Bound states of a waveguide junction with three leads

· · · · · · A →
· · · · · · B ·
↑ · · C · D E ·
F G H I J K L M
· N · · O · ↓ ·

A to O are unit squares. Each arrow continues its row or column to infinity. With hard walls, bound the eigenvalues λₙ of −∇² below the continuum.

Bounds are rounded outwards (lower ones down, upper ones up). Gaps and binding energies come from the printed numbers.

The leads are 1 wide, so the continuum's edge is π² = 9.869604. Cutting off the leads and separating these pieces, with Neumann conditions on all sides that aren't entirely wall, can only lower any level that lies below the edge:

piece | size | hard on | levels/π²
A | 1×1 | left, top | (1/2)² + (1/2)² = 1/2; too high: (1/2)² + (3/2)² = 5/2
B | 1×1 | left, right | too high: 1 + 0 = 1
C | 1×1 | left, right, top | too high: 1 + (1/2)² = 5/4
DE | 2×1 | left, right | (1/2)² + 0 = 1/4; too high: 1 + 0 = 1
F | 1×1 | left, bottom | (1/2)² + (1/2)² = 1/2; too high: (1/2)² + (3/2)² = 5/2
GN | 1×2 | bottom, top | 0 + (1/2)² = 1/4; too high: 0 + 1 = 1
H | 1×1 | bottom, top | too high: 0 + 1 = 1
IJKL | 4×1 | no side | 0 + 0 = 0; (1/4)² + 0 = 1/16; (1/2)² + 0 = 1/4; (3/4)² + 0 = 9/16; too high: 0 + 1 = 1
M | 1×1 | right, bottom, top | too high: (1/2)² + 1 = 5/4
O | 1×1 | left, right, bottom | too high: 1 + (1/2)² = 5/4

With eight values below 1, at most eight levels lie there. Hard walls around DEKL (2×2, with 1/2) prove at least one.

Cut each lead off. A hard wall at the cut raises the levels. A Robin wall with the coefficient κ = √(t − ε), where t is that lead's threshold, can only lower any level that lies below the energy ε. With ε at the edge, finite elements (Lehmann–Goerisch from below, Ritz from above) bracket the count:

lead kept, in widths | Robin levels ≥ | hard levels ≤ | count | time
0 | 3.618, 7.082, 7.231, 7.633, 8.248, 9.030, 10.18 | 4.298, 7.245, 8.104, 9.008, 9.947 | 4 to 6 | 0.7 s
1/2 | 3.983, 7.199, 7.643, 8.140, 8.777, 9.175, 10.14 | 4.038, 7.220, 7.814, 8.651, 8.971, 9.915 | 5 to 6 | 1.0 s
3/2 | 4.010, 7.209, 7.722, 8.327, 8.876, 9.311, 10.03 | 4.011, 7.212, 7.733, 8.370, 8.902, 9.454, 10.45 | 6 | 0.8 s

Putting ε at each level gives the lower bounds below, and trial tails that decay at the rate κ give the upper ones. Binding is the edge minus the upper bound.

n | κ | lower | upper | binding/edge | gap/binding
1 | 2.42 | 4.01058 | 4.01063 | 59.4% | 0.00085%
2 | 1.63 | 7.21057 | 7.21070 | 26.9% | 0.0049%
3 | 1.463 | 7.72712 | 7.72728 | 21.7% | 0.0075%
4 | 1.233 | 8.34768 | 8.34787 | 15.4% | 0.012%
5 | 0.99 | 8.88894 | 8.88919 | 9.93% | 0.025%
6 | 0.7075 | 9.36834 | 9.36875 | 5.07% | 0.082%

So exactly six levels lie below the edge. The maps give the trial probabilities in percent (uncertified), with the sign of ψ, or ± where both signs matter.

n = 1, with 1% in the leads:
 ·  ·  ·  ·  ·  · <1  ·
 ·  ·  ·  ·  ·  ·  1  ·
 ·  ·  · <1  · 18 23  ·
<1 <1 <1 <1  1 23 32  1
 · <1  ·  · <1  ·  ·  ·

n = 2, with under 1% in the leads (rounding makes the sum 99%):
  ·   ·   ·   ·   ·   ·  <1   ·
  ·   ·   ·   ·   ·   ·  <1   ·
  ·   ·   ·  +5   ·  <1  −1   ·
 +1  +3  +5 +33 +36  +6  −3  <1
  ·  <1   ·   ·  +6   ·   ·   ·

n = 3, with 4% in the leads:
  ·   ·   ·   ·   ·   ·  <1   ·
  ·   ·   ·   ·   ·   ·  <1   ·
  ·   ·   ·  <1   ·  <1  <1   ·
+20 +52  +6  −1  −4  −1  +1  <1
  · +10   ·   ·  −1   ·   ·   ·

n = 4, with 14% in the leads:
  ·   ·   ·   ·   ·   ·  −1   ·
  ·   ·   ·   ·   ·   ·  −3   ·
  ·   ·   ·  +1   · −15 −10   ·
 <1  <1  +1  +4  ±1  ±4 +38  +8
  ·  <1   ·   ·  <1   ·   ·   ·

n = 5, with 6% in the leads:
  ·   ·   ·   ·   ·   · +12   ·
  ·   ·   ·   ·   ·   · +13   ·
  ·   ·   ·  +5   ·  ±2 +14   ·
 −1  −1  +4 +18  −7 −15  ±1  <1
  ·  <1   ·   ·  −1   ·   ·   ·

n = 6, with 28% in the leads:
  ·   ·   ·   ·   ·   · +32   ·
  ·   ·   ·   ·   ·   ·  +9   ·
  ·   ·   ·  −2   ·  −2  −3   ·
 +1  <1  −3  −7  +6  +3  ±2  <1
  ·  <1   ·   ·  +2   ·   ·   ·